The one-dimensional soft-Coulomb model of [He–H–Li–H]³⁺

Four electrons on a continuous line repel by w(r) = 1/√(r² + 1), in atomic units. Fixed nuclei of charges 2, 1, 3 and 1 at x = −2.75, −1.25, 0.75 and 2.75 attract each with v(x) = −2/√((x + 2.75)² + 1) − 1/√((x + 1.25)² + 1) − 3/√((x − 0.75)² + 1) − 1/√((x − 2.75)² + 1). E is the lowest singlet, and E′ the lowest triplet. Nuclear repulsion is not included.

Bounds, including those on v and orbital energies, are rounded outwards (lower ones down, upper ones up). Gaps come from the printed numbers.

Cutting the line at ±9 with Neumann conditions can only lower E, and v ≥ −0.835 outside. With one, two, three or four electrons out there, their repulsion dropped and the rest bounded as below, the energy is at least −9.581 − 0.835 = −10.416, −7.096 − 2 × 0.835 = −8.766, −3.896 − 3 × 0.835 = −6.401 or −4 × 0.835 = −3.340. So a lower bound for |x| < 9 holds on the whole line, up to −10.416.

At the nuclei, v(−2.75) = −2 − 1/√3.25 − 3/√13.25 − 1/√31.25 = −3.558, v(−1.25) = −2/√3.25 − 1 − 3/√5 − 1/√17 = −3.694, v(0.75) = −2/√13.25 − 1/√5 − 3 − 1/√5 = −4.444 and v(2.75) = −2/√31.25 − 1/√17 − 3/√5 − 1 = −2.942. Inside the cuts, orbitals 1 to 4 have energies of at least −3.896, −3.349, −2.860, −2.383. Dropping w gives E ≥ −2 × 3.896 − 2 × 3.349 = −14.490.

A preliminary trial state gives E ≤ −11.47. Bazley's inequality w ≥ P[P(w + c)⁻¹P]⁻¹P − c holds for any projection P and shift c > 0. If P keeps the orbital products with energy under the cutoff −11.47 + 6c, all others stay at or above −11.47, and a finite matrix gives the bound. Projected singly, the pairs in the orbitals (1,1,2,2), even or odd under exchange, would trade means for harmonic means:
pair | number | ⟨w⟩ | 1/⟨1/(w + 0.1)⟩ − 0.1
(1,1) even | 1 | 0.743 | 0.680
(1,2) odd | 3 | 0.509 − 0.085 ≈ 0.424 | 0.385
(1,2) even | 1 | 0.509 + 0.085 ≈ 0.594 | 0.502
(2,2) even | 1 | 0.614 | 0.499
First order is about −14.490 + 0.743 + 3 × 0.424 + 0.594 + 0.614 ≈ −11.267. The cutoff −10.87 keeps 74 singlets and gives −11.486. The best trial state's main configurations in the first eight orbitals have these uncertified weights.
orbitals | energy | in that matrix's lowest state | in the best trial state
(1,1,2,2) | −2 × 3.896 − 2 × 3.349 = −14.490 | 0.8069 | 0.8036
(1,1,2,4) | −2 × 3.896 − 3.349 − 2.383 = −13.524 | 0.0765 | 0.0776
(1,2,2,3) | −3.896 − 2 × 3.349 − 2.860 = −13.454 | 0.0600 | 0.0602
(1,1,2,3) | −2 × 3.896 − 3.349 − 2.860 = −14.001 | 0.0391 | 0.0391
(1,1,3,3) | −2 × 3.896 − 2 × 2.860 = −13.512 | 0.0054 | 0.0056
(1,2,2,4) | −3.896 − 2 × 3.349 − 2.383 = −12.977 | 0.0028 | 0.0032
(1,2,3,3) | −3.896 − 3.349 − 2 × 2.860 = −12.965 | 0.0020 | 0.0021
all others | – | 0.0073 | 0.0086

Rayleigh–Ritz with walls at ±9 gives upper bounds, and gaps are relative to w's effect, 3.02.
c | cutoff | Neumann states | lower | upper | gap | time
0.1 | −10.87 | 74 | −11.486 | −11.472 | 0.46% | 50 ms
0.3 | −9.67 | 199 | −11.4781 | −11.4740 | 0.14% | 90 ms
0.7 | −7.27 | 931 | −11.47534 | −11.47451 | 0.027% | 0.46 s
So −11.47534 ≤ E ≤ −11.47451. Removing electrons in turn (the least spin is lowest, by Lieb–Mattis) leaves [He–H–Li–H]⁴⁺ in [−9.57940, −9.57921], costing 1.89511 to 1.89613, then [He–H–Li–H]⁵⁺ in [−7.09535, −7.09534], costing 2.48386 to 2.48406, then [He–H–Li–H]⁶⁺ in [−3.89520, −3.89519], costing 3.20014 to 3.20016.

The same method encloses the other state.
state | bound without w (inside the cuts) | main orbitals and weight | lower | upper | minus E
lowest triplet | −14.001 | (1,1,2,3), 83% | −11.14194 | −11.14105 | [0.33257, 0.33429]

Moving the four nuclei gives:
spacings | nuclear repulsion | that plus E | E′ − E
0.5, 1, 1 | 10.5497 | [−3.6625, −3.6608] | [0.6278, 0.6313]
1, 1.5, 1.5 | 7.7721 | [−4.9554, −4.9542] | [0.4703, 0.4740]
1.5, 2, 2 | 6.041315 | [−5.43403, −5.43319] | [0.33257, 0.33429]
2, 2.5, 2.5 | 4.9033 | [−5.6101, −5.6062] | [0.2307, 0.2387]
3, 3.5, 3.5 | 3.5336 | [−5.7056, −5.7014] | [0.1145, 0.1259]
The total falls at each step outwards.